Free fermions in disguise: an open chain of ten spins with multi-spin terms

Each site has a spin ½ with Pauli matrices X, Y, Z, and a string is a product of these. Enclose the lowest eigenvalue E₀ of
  (a) H = −2X₁ − Z₁X₂ − Z₂X₃ − 2Z₂Z₃X₄ − Z₄X₅ − Z₄Z₅X₆ − Z₆X₇ − 2Z₆Z₇X₈ − 2Z₇Z₈X₉ − Z₈Z₉X₁₀
  (b) H = −X₁ − Z₁X₂ − Z₂X₃ − Z₂Z₃X₄ − Z₄X₅ − Z₄Z₅X₆ − 2Z₆X₇ − 2Z₆Z₇X₈ − Z₇Z₈X₉ − 2Z₈Z₉X₁₀
  (c) H = −2X₁ − Z₁X₂ − 2Z₂X₃ − 2Z₂Z₃X₄ − 2Z₄X₅ − 2Z₄Z₅X₆ − 2Z₆X₇ − Z₆Z₇X₈ − 2Z₇Z₈X₉ − Z₈Z₉X₁₀

Bounds, including intermediate ones, are rounded outwards (lower ones down, upper ones up). Percentages come from the rounded numbers as printed.

(a) A sum Σ aP of mutually anticommuting strings squares to Σ a², so it is at least −√(Σ a²). Splitting the terms into such groups,
  −2X₁ − Z₁X₂ ≥ −√(4 + 1) = −√5
  −2Z₂Z₃X₄ − Z₄X₅ − Z₄Z₅X₆ ≥ −√(4 + 1 + 1) = −√6
  −2Z₆Z₇X₈ − 2Z₇Z₈X₉ − Z₈Z₉X₁₀ ≥ −√(4 + 4 + 1) = −3
  −Z₂X₃ − Z₆X₇ ≥ −2 (term by term)
and E₀ ≥ −5 − √5 − √6 ≥ −9.6856.

Among earlier terms, the j-th anticommutes with just those from number k on, where k = 1, 2, 2, 4, 4, 6, 6, 7, 8 for j = 2 to 10. As k never falls, the anticommutation graph is a unit interval graph, with no claw and no chordless cycle beyond triangles. By the theorem of Fendley and of Elman, Chapman and Flammia, the levels are then all the sums Σ ±ε, where the 1/ε² are the roots of Q(u), the sum over commuting subsets of terms of Π(−u·coefficient²). Let Qⱼ be Q for the first j terms. A subset either omits the j-th term or omits its neighbours. From Q₀ = 1,
  Q₁ = Q₀ − 4uQ₀ = 1 − 4u
  Q₂ = Q₁ − uQ₀ = 1 − 5u
  Q₃ = Q₂ − uQ₁ = 1 − 6u + 4u²
  Q₄ = Q₃ − 4uQ₁ = 1 − 10u + 20u²
  Q₅ = Q₄ − uQ₃ = 1 − 11u + 26u² − 4u³
  Q₆ = Q₅ − uQ₃ = 1 − 12u + 32u² − 8u³
  Q₇ = Q₆ − uQ₅ = 1 − 13u + 43u² − 34u³ + 4u⁴
  Q₈ = Q₇ − 4uQ₅ = 1 − 17u + 87u² − 138u³ + 20u⁴
  Q₉ = Q₈ − 4uQ₆ = 1 − 21u + 135u² − 266u³ + 52u⁴
  Q₁₀ = Q₉ − uQ₇ = 1 − 22u + 148u² − 309u³ + 86u⁴ − 4u⁵
So x = ε² is a root of x⁵ − 22x⁴ + 148x³ − 309x² + 86x − 4:
  0.24 < ε < 0.25, where it goes from about −0.044 to 0.20
  0.5 < ε < 0.51, where it goes from about 0.42 to −0.031
  1.8 < ε < 1.81, where it goes from about −2.7 to 8.4
  2.69 < ε < 2.7, where it goes from about 36 to −5.7
  3.33 < ε < 3.34, where it goes from about −220 to 18

Hence E₀ ≥ −0.25 − 0.51 − 1.81 − 2.7 − 3.34 = −8.61 and E₀ ≤ −8.560, with a gap of at least 0.48 to the next distinct level. Numerically (uncertified) E₀ ≈ −8.5914, so the first bound was 13% too low.

(b) Grouping the terms,
  −Z₁X₂ − Z₂X₃ − Z₂Z₃X₄ ≥ −√(1 + 1 + 1) = −√3
  −Z₄Z₅X₆ − 2Z₆X₇ ≥ −√(1 + 4) = −√5
  −2Z₆Z₇X₈ − Z₇Z₈X₉ − 2Z₈Z₉X₁₀ ≥ −√(4 + 1 + 4) = −3
  −X₁ − Z₄X₅ ≥ −2 (term by term)
and E₀ ≥ −5 − √3 − √5 ≥ −8.9682.

From Q₀ = 1,
  Q₁ = Q₀ − uQ₀ = 1 − u
  Q₂ = Q₁ − uQ₀ = 1 − 2u
  Q₃ = Q₂ − uQ₁ = 1 − 3u + u²
  Q₄ = Q₃ − uQ₁ = 1 − 4u + 2u²
  Q₅ = Q₄ − uQ₃ = 1 − 5u + 5u² − u³
  Q₆ = Q₅ − uQ₃ = 1 − 6u + 8u² − 2u³
  Q₇ = Q₆ − 4uQ₅ = 1 − 10u + 28u² − 22u³ + 4u⁴
  Q₈ = Q₇ − 4uQ₅ = 1 − 14u + 48u² − 42u³ + 8u⁴
  Q₉ = Q₈ − uQ₆ = 1 − 15u + 54u² − 50u³ + 10u⁴
  Q₁₀ = Q₉ − 4uQ₇ = 1 − 19u + 94u² − 162u³ + 98u⁴ − 16u⁵
So x = ε² is a root of x⁵ − 19x⁴ + 94x³ − 162x² + 98x − 16:
  0.5 < ε < 0.51, where it goes from about −0.23 to 0.098
  0.87 < ε < 0.88, where it goes from about 0.14 to −0.16
  1.3 < ε < 1.31, where it goes from about −0.55 to 0.25
  1.95 < ε < 1.96, where it goes from about 5.2 to −2.5
  3.52 < ε < 3.53, where it goes from about −647 to 269

Hence E₀ ≥ −0.51 − 0.88 − 1.31 − 1.96 − 3.53 = −8.19 and E₀ ≤ −8.140, with a gap of at least 1 to the next distinct level. Numerically E₀ ≈ −8.1726, so the first bound was 9.7% too low.

(c) Grouping the terms,
  −Z₁X₂ − 2Z₂X₃ ≥ −√(1 + 4) = −√5
  −2Z₂Z₃X₄ − 2Z₄X₅ − 2Z₄Z₅X₆ ≥ −√(4 + 4 + 4) = −2√3
  −2Z₆X₇ − Z₆Z₇X₈ − 2Z₇Z₈X₉ ≥ −√(4 + 1 + 4) = −3
  −2X₁ − Z₈Z₉X₁₀ ≥ −3 (term by term)
and E₀ ≥ −6 − 2√3 − √5 ≥ −11.7002.

From Q₀ = 1,
  Q₁ = Q₀ − 4uQ₀ = 1 − 4u
  Q₂ = Q₁ − uQ₀ = 1 − 5u
  Q₃ = Q₂ − 4uQ₁ = 1 − 9u + 16u²
  Q₄ = Q₃ − 4uQ₁ = 1 − 13u + 32u²
  Q₅ = Q₄ − 4uQ₃ = 1 − 17u + 68u² − 64u³
  Q₆ = Q₅ − 4uQ₃ = 1 − 21u + 104u² − 128u³
  Q₇ = Q₆ − 4uQ₅ = 1 − 25u + 172u² − 400u³ + 256u⁴
  Q₈ = Q₇ − uQ₅ = 1 − 26u + 189u² − 468u³ + 320u⁴
  Q₉ = Q₈ − 4uQ₆ = 1 − 30u + 273u² − 884u³ + 832u⁴
  Q₁₀ = Q₉ − uQ₇ = 1 − 31u + 298u² − 1056u³ + 1232u⁴ − 256u⁵
So x = ε² is a root of x⁵ − 31x⁴ + 298x³ − 1056x² + 1232x − 256:
  0.51 < ε < 0.52, where it goes from about −1.9 to 5.6
  1.31 < ε < 1.32, where it goes from about 0.40 to −8.6
  2.03 < ε < 2.04, where it goes from about −9.2 to 10
  2.86 < ε < 2.87, where it goes from about 100 to −0.23
  4.07 < ε < 4.08, where it goes from about −1962 to 81

Hence E₀ ≥ −0.52 − 1.32 − 2.04 − 2.87 − 4.08 = −10.83 and E₀ ≤ −10.780, with a gap of at least 1.02 to the next distinct level. Numerically E₀ ≈ −10.8073, so the first bound was 8.3% too low.